Casimir inequalities for a spin-½ Heisenberg strip with three sites, one triangle and one square per cell

Each cell n ∈ ℤ has spins aₙ, bₙ and cₙ of length ½ (ħ = 1), and

H = Σₙ [aₙ·bₙ + aₙ·cₙ + 2 (aₙ·aₙ₊₁ + bₙ·aₙ₊₁ + cₙ·bₙ₊₁)].

Bound the ground-state energy per cell, e, in exact rationals by adding angular momenta.

Bounds and percentage ranges are rounded outwards (lower ends down, upper ends up), but a fraction's decimal after ≈ is rounded to the nearest. The gap and percentages come from the printed bounds.

Averaged over n, let x = ⟨aₙ·bₙ⟩, y = ⟨aₙ·cₙ⟩, z = ⟨aₙ·aₙ₊₁⟩, u = ⟨bₙ·aₙ₊₁⟩ and v = ⟨cₙ·bₙ₊₁⟩, so that e = x + y + 2z + 2u + 2v. A block here is two groups of spins, with one coupling inside each and one between them. The pairs in a group of total length A add up to [A(A + 1) − Σs(s + 1)]/2, and groups of lengths A ≥ B have a scalar product in [−B(A + 1), AB]. A block's lowest level is a linear inequality on the means, and a linear program combines these.

Single bonds give x ≥ −3/4, y ≥ −3/4, z ≥ −3/4, u ≥ −3/4 and v ≥ −3/4, so e ≥ −3/4 − 3/4 − 3/2 − 3/2 − 3/2 = −6.

Blocks of three spins:
- (a₁ + b₁ + a₂)² ≥ 3/4 (spin ½ or more) puts its three pairs' sum at or above (3/4 − 3×3/4)/2, so x + z + u ≥ −3/4 (the last optimum had −9/4).
- c₁·(a₁ + b₂) ≥ −½×(1 + 1), so y + v ≥ −1 (was −3/2).
- a₂·(a₁ + a₃) ≥ −½×(1 + 1), so z ≥ −1/2 (was −3/4).
- b₂·(c₁ + a₃) ≥ −½×(1 + 1), so u + v ≥ −1 (was −3/2).
Then e = (x + z + u) + (y + v) + z + (u + v) ≥ −3/4 − 1 − 1/2 − 1 = −13/4 = −3.25. An optimal point is x = 0, y = −1/4, z = −1/2, u = −1/4, v = −3/4. Such blocks of four, five or six gain nothing in x, y, z, u and v alone.

Bring in the uncoupled p = ⟨cₙ·aₙ₊₁⟩ and q = ⟨cₙ·aₙ₊₂⟩, which must cancel in the end:
- With c₁ + a₂ + a₃ of length ½ or 3/2, 3 b₂·(c₁ + a₂ + a₃) + c₁·a₂ + c₁·a₃ + a₂·a₃ is at least −9/4 − 3/4 = −3 or −15/4 + 3/4 = −3, so 3x + z + 3u + 3v + p + q ≥ −3.
- (a₁ + c₁ + a₂)² ≥ 3/4 (spin ½ or more) puts its three pairs' sum at or above (3/4 − 3×3/4)/2, so y + z + p ≥ −3/4.
- With a₂ + a₃ of length 0 or 1, −2 c₁·(a₂ + a₃) + a₂·a₃ is at least 0 − 3/4 = −3/4 or −1 + 1/4 = −3/4, so z − 2p − 2q ≥ −3/4.
- (c₁ + b₂ + a₃)² ≥ 3/4 (spin ½ or more) puts its three pairs' sum at or above (3/4 − 3×3/4)/2, so u + v + q ≥ −3/4.
Then e = (1/3)(3x + z + 3u + 3v + p + q) + (y + z + p) + (2/3)(z − 2p − 2q) + (u + v + q) ≥ −1 − 3/4 − 1/2 − 3/4 = −3. An optimal point is x = 0, y = −1/4, z = −1/2, u = −1/8, v = −3/4, p = 0, q = 1/8.

Bring in the uncoupled r = ⟨aₙ·aₙ₊₂⟩, which must cancel in the end:
- With c₁ + a₂ + a₃ of length ½ or 3/2, (a₁ + b₂)·(c₁ + a₂ + a₃) + c₁·a₂ + c₁·a₃ + a₂·a₃ is at least −1 − 3/4 = −7/4 or −5/2 + 3/4 = −7/4, so x + y + 2z + u + v + p + q + r ≥ −7/4.
- With a₁ + c₁ of length 0 or 1, −2 a₃·(a₁ + c₁) + a₁·c₁ is at least 0 − 3/4 = −3/4 or −1 + 1/4 = −3/4, so y − 2q − 2r ≥ −3/4.
- (a₁ + a₂ + a₃)² ≥ 3/4 (spin ½ or more) puts its three pairs' sum at or above (3/4 − 3×3/4)/2, so 2z + r ≥ −3/4.
Then e = (5/8)(x + y + 2z + u + v + p + q + r) + (1/8)(3x + z + 3u + 3v + p + q) + (3/8)(y − 2q − 2r) + (3/8)(z − 2p − 2q) + (1/8)(2z + r) + (1/4)(u + v) + (3/4)(u + v + q) ≥ −35/32 − 3/8 − 9/32 − 9/32 − 3/32 − 1/4 − 9/16 = −47/16 = −2.9375. An optimal point is x = 1/16, y = −1/4, z = −3/8, u = −1/4, v = −3/4, p = −1/16, q = 1/4, r = 0.

All two-group blocks of up to six among seven consecutive spins (ordered a₁, b₁, c₁, a₂, …), with 18 unknowns, give e ≥ −2.8892 from 15 inequalities, a separate certificate that is not printed. The uncoupled p, q and r were picked with hindsight, by trying subsets of the means in this program's certificate.

From above, take products of blocks in which two groups at full length are coupled to their least total spin. The projection theorem gives the moments, and a bond between blocks has their product. Periods of 1, 2 and 3 cells were searched.
- Single spins, repeated every three cells: point a₁, b₁, c₁, c₂, a₃ up and a₂, b₂, b₃, c₃ down. Then x = (2×1/4 − 1/4)/3 = 1/12, y = (1/4 − 2×1/4)/3 = −1/12, z = (−2×1/4 + 1/4)/3 = −1/12, u = −1/4 and v = −1/4, so e ≤ −7/6 ≈ −1.1667.
- Pairs, repeated every two cells: couple a₁ with a₂ to a singlet, so that ⟨a₁·a₂⟩ = −3/4; likewise c₁ with b₂; likewise c₂ with b₃. Then x = 0, y = 0, z = (−3/4 + 0)/2 = −3/8, u = 0 and v = −3/4, so e ≤ −9/4 = −2.25.
- Up to five spins: nothing lower was found.

Numerically, locally translation-invariant density matrices on 11 spins certify e ≥ −2.623 (0.8 s for the best cluster tried), and a matrix-product state of bond dimension 32 certifies e ≤ −2.567 (1 s). The gap between the rational bounds −2.8892 (from all two-group blocks) and −9/4 is 0.639, about 25% of |e| ≈ 2.567. By the numerical bounds, the rational lower bound's own error is 41 to 51% of that gap.

The matrix-product state has x = −0.034, y = −0.106, z = −0.370, u = −0.153, v = −0.691, p = 0.014, q = 0.116 and r = 0.105 (uncertified). Its excess over −47/16 is the sum of each inequality's slack times its multiplier:

inequality | slack | multiplier | product
x + y + 2z + u + v + p + q + r ≥ −7/4 | 0.261 | 5/8 | 0.163
3x + z + 3u + 3v + p + q ≥ −3 | 0.126 | 1/8 | 0.016
y − 2q − 2r ≥ −3/4 | 0.202 | 3/8 | 0.076
z − 2p − 2q ≥ −3/4 | 0.120 | 3/8 | 0.045
2z + r ≥ −3/4 | 0.115 | 1/8 | 0.014
u + v ≥ −1 | 0.156 | 1/4 | 0.039
u + v + q ≥ −3/4 | 0.022 | 3/4 | 0.017

These products, from the rounded means, add up to 0.370.

With coupling J on the z, u and v bonds, e = x + y + Jz + Ju + Jv. Keep to coupled pairs. Other blocks then matter too:
- a₁·(b₁ + c₁) ≥ −½×(1 + 1), so x + y ≥ −1.

J | optimal x, y, z, u, v | e ≥
0 to 1 | −1/2, −1/2, 0, −1/4, −1/2 | −1 − (3/4)J
1 to 4 | 0, −1/4, −1/2, −1/4, −3/4 | −1/4 − (3/2)J